Casimir bounds for Cu₈ as a sawtooth ring of 4 triangles

All 8 sites are Cu²⁺ (s = 1/2). H = Σ J Sᵢ·Sⱼ over 12 bonds (model values, cm⁻¹):
J = −20 on 1–3, 1–7, 3–5, 5–7
J = 10 on 1–2, 1–8, 2–3, 3–4, 4–5, 5–6, 6–7, 7–8
Bound E₀, the lowest of its 256 energies, by splitting H into solvable pieces.

Bounds are rounded outwards (lower ones down, upper ones up). Gaps, the slack and its shares come from the printed numbers.

If H is a sum of pieces, E₀ is at least the sum of their lowest eigenvalues. S(A) sums the spins on the sites A, so S(A)² = Σ s(s+1) + 2Σ Sᵢ·Sⱼ. Two such spins of sizes a and b, coupled to c (written a ⊗ b → c), have S(A)·S(B) = [c(c+1) − a(a+1) − b(b+1)]/2. Images are under the 8 symmetries generated by (2 8)(3 7)(4 6) and (1 3)(4 8)(5 7).

Minimizing each bond, E₀ ≥ −8×10×(1/2)×(1/2 + 1) − 4×20×(1/2)×(1/2) = −80. That would need S₁·S(2,8) = −2×0.75 = −1.5, below its minimum −1.

A star is a site with some of its neighbours. A linear program shares the couplings among stars:
  10 S₂·S(1,3) ≥ −10×(1/2)×(1 + 1) = −10; likewise S₄·S(3,5), S₆·S(5,7) and S₈·S(1,7)
  −20 S₁·S₃ ≥ −20×(1/2)×(1/2) = −5; likewise S₁·S₇, S₃·S₅ and S₅·S₇
So E₀ ≥ −4×10 − 4×5 = −60. Triangles such as S(1,2,3)² gain nothing. Bicliques such as S(1,5)·S(3,7) gain nothing.

Any state's mean energy bounds E₀ from above. A collinear state with 2, 4, 6, 8 down satisfies every bond and gives −4×5 − 8×2.5 = −40. In a coupled state Sᵢ acts as gᵢS(A) (projection theorem), with g = 1 at first. Joining A to B adds the energy K times the product S(A)·S(B), where K = Σ J gᵢgⱼ over the bonds between them:
  Align S(1,3,5,7) to 2: g = 1/4, inner bonds −4×20×0.25 = −20.
  Align S(2,4,6,8) to 2: g = 1/4.
  S(1,3,5,7) with S(2,4,6,8), 2 ⊗ 2 → 0: product (0 − 6 − 6)/2 = −6, K = 8×10×(1/4)×(1/4) = 5, energy −30.
So E₀ ≤ −20 − 30 = −50, with S = 0.

method | certified E₀ | relative gap to −53.833
12 bonds | ≥ −80.000 | 49%
+ 48 stars | ≥ −60.000 | 11%
+ 4 triangles | ≥ −60.000 | 11%
+ 1 biclique | ≥ −60.000 | 11%
+ mixtures of S(A)², S(B)², S(A)·S(B) (<0.1 s) | ≥ −60.000 | 11%
SDP, ⟨O†O⟩ ≥ 0 for O linear in the spins (6 moments, <0.1 s) | ≥ −120.001 | 123%
SDP, O quadratic (41 moments, <0.1 s) | ≥ −53.859 | 0.048%
collinear | ≤ −40.000 | 26%
coupled | ≤ −50.000 | 7.1%
diagonalization (blocks ≤ 28, <0.1 s) | −53.834 to −53.833 | 0

Uncertified ⟨Sᵢ·Sⱼ⟩, averaged over images, in the ground state (coupled state in brackets): −0.443 (−0.375) on 1–2, 0.230 (0.250) on 1–3. The last split's slack, −53.833 + 60 = 6.167, divides among its pieces by how far their means in that state (from unrounded correlations) exceed their minima:
piece | mean | minimum | share with images
10 S₂·S(1,3) | −8.87 | −10 | 73%
−20 S₁·S₃ | −4.59 | −5 | 27%

Diagonalization finds S = 0 for the ground state. It puts other total spins, led by 1, above −48.156, so at least 5.677 cm⁻¹ higher.